Anharmonic zero-point energy of FZnCl

In dimensionless normal coordinates q ∈ ℝ⁴, without rotational and Coriolis terms, model FZnCl by H = Σωᵢ(pᵢ² + qᵢ²)/2 + V₃ + V₄ + 0.06Σqᵢ⁶, with pᵢ = −i∂ᵢ. In cm⁻¹, ω₁ = 690 (Zn–F stretch), ω₂ = 409 (Zn–Cl stretch), ω₃ = 134 (bend) and ω₄ = 134 (bend), and

V₃ = −32q₁³ − 30q₁²q₂ + 11q₁q₂² + 34(q₁q₃² + q₁q₄²) − 15q₂³ + 13(q₂q₃² + q₂q₄²),
V₄ = 2.4q₁⁴ + 1.5q₁²q₂² − 7.9(q₁²q₃² + q₁²q₄²) + 0.8q₂⁴ − 1.5(q₂²q₃² + q₂²q₄²) + 1.1(q₃⁴ + q₄⁴) + 2.2q₃²q₄².

These are the leading terms, rounded, of a fit to B3LYP/def2-TZVPP gradients, and the sextic wall is added by hand. Bound the lowest eigenvalue E. All claims are about this model, not about experiment.

Bounds, including any figure marked "at least", are rounded outwards (lower ones down, upper ones up), and the threshold for t is rounded up. Widths and percentages come from the printed numbers.

The wall is needed. Without it, the potential along q = t(−1, 0, 1, 0) is 412t² − 2t³ − 4.4t⁴, negative beyond t = 9.46, so a wave packet moved out there has arbitrarily low energy.

The harmonic ground state has energy 683.5, plus ¾(2.4 + 0.8 + 2.2) + ¼(1.5 − 15.8 − 3 + 2.2) = 0.275 from V₄ and 0.45 from the wall. So E ≤ 684.225. At second order, V₃'s mean slopes lower this by 8.5²/1380 + 24.5²/818 = 0.78616, and its three-quantum states by 1.38253 (0.37101 from q₁³). The result, 682.05631, is no bound.

For polynomials Wᵢ(q), ‖(∂ᵢ + Wᵢ)ψ‖² ≥ 0 says that pᵢ² ≥ ∂ᵢWᵢ − Wᵢ². So E ≥ L if the potential plus Σωᵢ(∂ᵢWᵢ − Wᵢ²)/2 − L is a sum of squares. A semidefinite program finds W and Gram matrices of sizes 16, 8, 8 and 3, which are then made exact and checked. The slack is the distance from L to the best upper bound, 682.047, relative to the 2.18 by which the harmonic state lies above that.

terms in Wᵢ | coefficients | L | slack | time
linear | 8 | 419.3 | 12100% | 200 ms
linear, and qᵢ², qᵢ³ | 14 | 615.3 | 3060% | 100 ms
any quadratic (without qᵢ³) | 22 | 600.2 | 3750% | 100 ms
cubic in qᵢ and one other mode | 42 | 681.71 | 15% | 200 ms
any cubic | 48 | 681.73 | 15% | 200 ms

Ritz's method gives E ≤ 683.45 with up to 2 quanta (15 states), 682.054 with up to 4 quanta (70 states), 682.048 with up to 6 quanta (210 states) and 682.047 with up to 14 quanta (3060 states).

The last certificate's largest terms are

W₁ ≈ 0.9977q₁ − 0.0462q₁² − 0.0353q₁q₂ + 0.0345q₃² + 0.0345q₄²
W₂ ≈ 1.0024q₂ − 0.0538 − 0.0365q₂² + 0.0191q₃² + 0.0191q₄²
W₃ ≈ 0.9958q₃ + 0.0779q₁q₃ + 0.0372q₂q₃ − 0.021q₁²q₃ + 0.0055q₃³
W₄ ≈ 0.9958q₄ + 0.0779q₁q₄ + 0.0372q₂q₄ − 0.021q₁²q₄ + 0.0055q₄³

To first order, −32q₁³ calls for 3·(−32)/2070 = −0.046 as the coefficient of q₁² in W₁; the optimum has −0.046. The dual program is a relaxation: it minimizes the energy over moments of q that obey just these inequalities. The next table gives the fall in L when one Wᵢ alone is kept linear, and uncertified moments for linear W / cubic W / the best Ritz state.

mode | loss | ⟨q⟩ | ⟨q²⟩ | ⟨q⁴⟩
1 (690) | 100 | −0.124 / 0.012 / 0.012 | 0.929 / 0.507 / 0.506 | 26.16 / 0.77 / 0.77
2 (409) | 17 | 0.016 / 0.060 / 0.060 | 0.590 / 0.507 / 0.506 | 12.01 / 0.76 / 0.77
3 (134) | 0.27 | 0 | 1.170 / 0.503 / 0.501 | 40.18 / 0.79 / 0.75
4 (134) | 0.27 | 0 | 1.170 / 0.503 / 0.501 | 40.18 / 0.79 / 0.75

Of the first row's slack, the second row (one-mode terms) removes 75%, and the fourth (those and pairs of modes) 99.87%. For this model of FZnCl, 681.73 ≤ E ≤ 682.047, a width of 0.046% of E. The harmonic value 683.5 is too high by at least 1.4, and the second-order one is too high by at least 0.0093. With the wall raised from 0.06, the same methods give [682.34, 682.96] (width 0.62) at 0.18 and [684.2, 686.0] (width 1.8) at 0.6.

Gaps and ratios use the printed bounds unless stated. Intermediate decimals and uncertified values are each rounded from full precision. The final lower bound is the row 'any cubic', and needs its whole certificate, not just the terms printed.